Weighted clusters for a compass-type model on the J₁–J₂ kagome lattice, K = (1, 0.3)

Spins 1/2 with Pauli matrices σ = (X, Y, Z) sit on the infinite J₁–J₂ kagome lattice. Its 2D cell has three sites (A1 to A3), and A2(−1,1) is A2 shifted by (−1,1) cells. Each cell's twelve bonds form two symmetry classes:
class 1, K₁ = 1: x-bonds A1–A2(−1,1), A1–A3(0,1), A2–A3(1,0); y-bonds A1–A2, A1–A3, A2–A3 (first neighbours, making a connected net)
class 2, K₂ = 0.3: x-bonds A1–A2(0,1), A1–A3(1,0), A2–A3(1,−1); y-bonds A1–A2(−1,0), A1–A3(−1,1), A2–A3(0,1) (second neighbours, making separate nets)
H = Σ K σᵞᵢσᵞⱼ counts each bond once. Here γ is the bond's own axis. Bound the ground-state energy per site, e.

Bounds are rounded outwards (lower ones down, upper ones up). Unless stated otherwise, gaps and percentages come from the printed numbers.

Let k₁, k₂ be the means of ⟨σᵞσᵞ⟩ over each class. Then e = 2k₁ + 0.6 k₂. A symmetry that permutes the bonds' axes permutes X, Y and Z with them, by a rotation that includes time reversal if the permutation is odd. A site's half of its bonds splits by axis into anticommuting sums, with norms (1.3, 1.3) at A1. Their squares add, so e ≥ −√(1.3² + 1.3²) ≥ −1.8385.

Any state bounds e from above. These repeat a unit along the given cell vectors, perhaps with commuting or disjoint gates on top, so that interval arithmetic can evaluate them on the infinite lattice.
optimized unit | repeated by | e ≤
three unentangled spins | (1,0) (0,1) | −0.65 + 10⁻⁶
three spins with 12 commuting gates exp(−iθSᶻSᶻ), one a bond, in local axes | (1,0) (0,1) | −0.7255
one 12-site cluster | (2,0) (0,2) | −0.7324
one 12-site cluster joined by two 4-site gates | (2,0) (0,2) | −0.7381

For Anderson's cluster bound, spread one cell's total couplings, 6 for k₁ and 1.8 for k₂, over the matching terms in a cluster, to make an operator W. Averaged over its symmetry copies, ⟨W⟩ = 3e in the ground state, so e ≥ λ/3 for its lowest eigenvalue λ. The weights can be tuned, and other terms added with weights that cancel over equivalent places, since neither changes that average. These are six of 48 clusters tried with tuned weights, each the best trade-off of bound and simplicity in its size range, except II, picked as a weaker contrast:
I, A1 with four of its eight neighbours: A1, A2, A2(−1,1), A3, A3(0,1)
II, a class-2 triangle with three of its 15 neighbours: A1, A2(0,1), A3(1,0), A2, A1(1,0), A3(0,1)
III, A1 with four of its eight neighbours and two further sites: A1, A2, A2(−1,1), A3, A3(0,1), A1(1,0), A1(−1,0)
IV, a triangle with six of its 13 neighbours: A1, A2(0,1), A3(0,1), A2, A1(1,0), A3(1,0), A1(0,1), A2(−1,1), A3
V, a class-2 bond with eight of its twelve neighbours and one further site: A1, A2(0,1), A3(0,1), A2, A1(1,0), A3(1,0), A1(0,1), A2(−1,1), A3, A3(1,1), A1(1,−1)
VI, a class-2 triangle with nine of its 15 neighbours: A1, A2(0,1), A3(1,0), A2, A1(1,0), A3(0,1), A1(1,−1), A2(−1,1), A3(1,1), A3, A1(0,1), A2(1,0)

The table has certified lower bounds on e, with the number of free weights in brackets. The gap is from a row's best bound to the best trial state's energy, relative to that energy's magnitude, 0.7381.
cluster | sites | bonds by class | equal weights | tuned weights | added pair terms | added four-site terms | gap | seconds
I | 5 | 6+2 | −1.1680 | −1.0888 (2) | −1.0657 (6) | none free | 44% | <0.1
II | 6 | 6+6 | −1.4765 | none free | none free | none free | 100% | <0.1
III | 7 | 6+6 | −0.8667 | −0.8612 (4) | −0.8580 (13) | none free | 16% | 0.3
IV | 9 | 12+8 | −1.0265 | −0.8434 (18) | −0.8348 (87) | not run | 13% | 3
V | 11 | 16+10 | −0.9454 | −0.8257 (24) | −0.8182 (142) | not run | 11% | 24
VI | 12 | 18+12 | −0.8835 | −0.8140 (3) | −0.8101 (11) | not run | 9.8% | 6
On VI, tuned weights close 48% of the gap from −0.8835 and added pair terms 2.7%. The 5 sites of I beat the 6 of II by 0.4108.

Number the sites of VI from 1 to 12. Each row's terms share its weight evenly.
for | terms | equal weight | mean in a ground state of that W | tuned weight
k₁ | 1–4, 1–6, 2–5, 2–6, 3–4, 3–5 | 2 | −0.231 | 2.3
k₁ | 1–8, 2–9, 3–7, 4–10, 5–12, 6–11 | 2 | −0.457 | 1.71
k₁ | 1–10, 2–11, 3–12, 4–7, 5–9, 6–8 | 2 | −0.248 | 1.99
k₂ | 1–2, 1–3, 2–3, 4–5, 4–6, 5–6 | 0.9 | −0.317 | 1.78
k₂ | 7–10, 7–12, 8–10, 8–11, 9–11, 9–12 | 0.9 | −0.547 | 0.02
Equal weights let k₁ be −0.457 on 1–8 but −0.231 on the equivalent 1–4. Tuning gives these two terms the weights 0.29 and 0.38, and both means become −0.314 in a mixture of the tuned W's lowest states. With these rounded weights, interval Cholesky factorization proves W ≥ −2.4420, so e ≥ −0.8140.

That optimum still tells apart operators that the lattice makes equivalent. Added terms equalize the sets (a), (b) and (c) in turn, each the best of up to four tried, using four of the eight further free weights.
set | added terms | mean just before its turn | weight
(a) | X₁X₇, X₃X₉, X₂X₈, Y₄Y₁₂, Y₆Y₁₀, Y₅Y₁₁ | 0.341 | 0.079
(a) | X₄X₁₂, X₆X₁₀, X₅X₁₁, Y₁Y₇, Y₃Y₉, Y₂Y₈ | 0.101 | −0.079
(b) | X₁X₁₁, X₂X₁₂, X₃X₁₀, Y₆Y₉, Y₅Y₇, Y₄Y₈ | 0.053 | 0.036
(b) | X₆X₉, X₅X₇, X₄X₈, Y₁Y₁₁, Y₂Y₁₂, Y₃Y₁₀ | −0.159 | −0.036
(c) | X₁X₄, X₂X₆, X₃X₅, Y₁Y₆, Y₃Y₄, Y₂Y₅ | 0.132 | 0.033
(c) | X₄X₁₀, X₅X₁₂, X₆X₁₁, Y₁Y₈, Y₂Y₉, Y₃Y₇ | 0.151 | −0.007
(c) | X₁X₁₀, X₂X₁₁, X₃X₁₂, Y₅Y₉, Y₄Y₇, Y₆Y₈ | 0.036 | −0.026
The five earlier weights are now 2.282, 1.757, 1.961, 1.805, −0.005. With this rounding, W ≥ −2.4328, so e ≥ −0.8110, a gain of 0.003. With unrounded weights, the three steps bring 48%, 38% and 14% of the gain. The table's −0.8101 comes from a separate certificate, with all eleven free weights tuned to seven decimals.

The best lower bound is the table's entry for VI with added pair terms, whose certificate isn't printed. So −0.8101 ≤ e ≤ −0.7381, which is 0.0881 to 0.1601 below the unentangled state's −0.65. Diagonalizing 12 sites with periods (2,0) (0,2) gives an uncertified −0.7639.
uncertified mean | optimum of cluster VI | best trial state | difference × coefficient in e
k₁ | −0.3121 | −0.2957 | 0.0328
k₂ | −0.3098 | −0.2447 | 0.0391
The last column adds up to 0.0719, which differs from cluster VI's gap of 0.0720 owing to rounding.

Retuning cluster V, without added terms, at other values of K₂ gives these bounds, beside its uncertified means:
K₂ | e ≥ | k₁ | k₂
−0.3 | −0.9714 | −0.30 | 0.61
−0.1 | −0.7407 | −0.32 | 0.52
0.1 | −0.7042 | −0.32 | −0.28
0.5 | −0.9539 | −0.31 | −0.32
0.7 | −1.0843 | −0.31 | −0.33
1.1 | −1.3475 | −0.31 | −0.33
Used as a trial state at another K₂, the original ground state has energy e + (2k₂)(K₂ − 0.3), which can't be below that row's bound. Since e ≤ −0.7381, K₂ = 1.1 gives k₂ ≥ (−1.3475 + 0.7381)/1.6 ≥ −0.381 and K₂ = 0.1 gives k₂ ≤ (−0.7042 + 0.7381)/(−0.4) ≤ −0.084.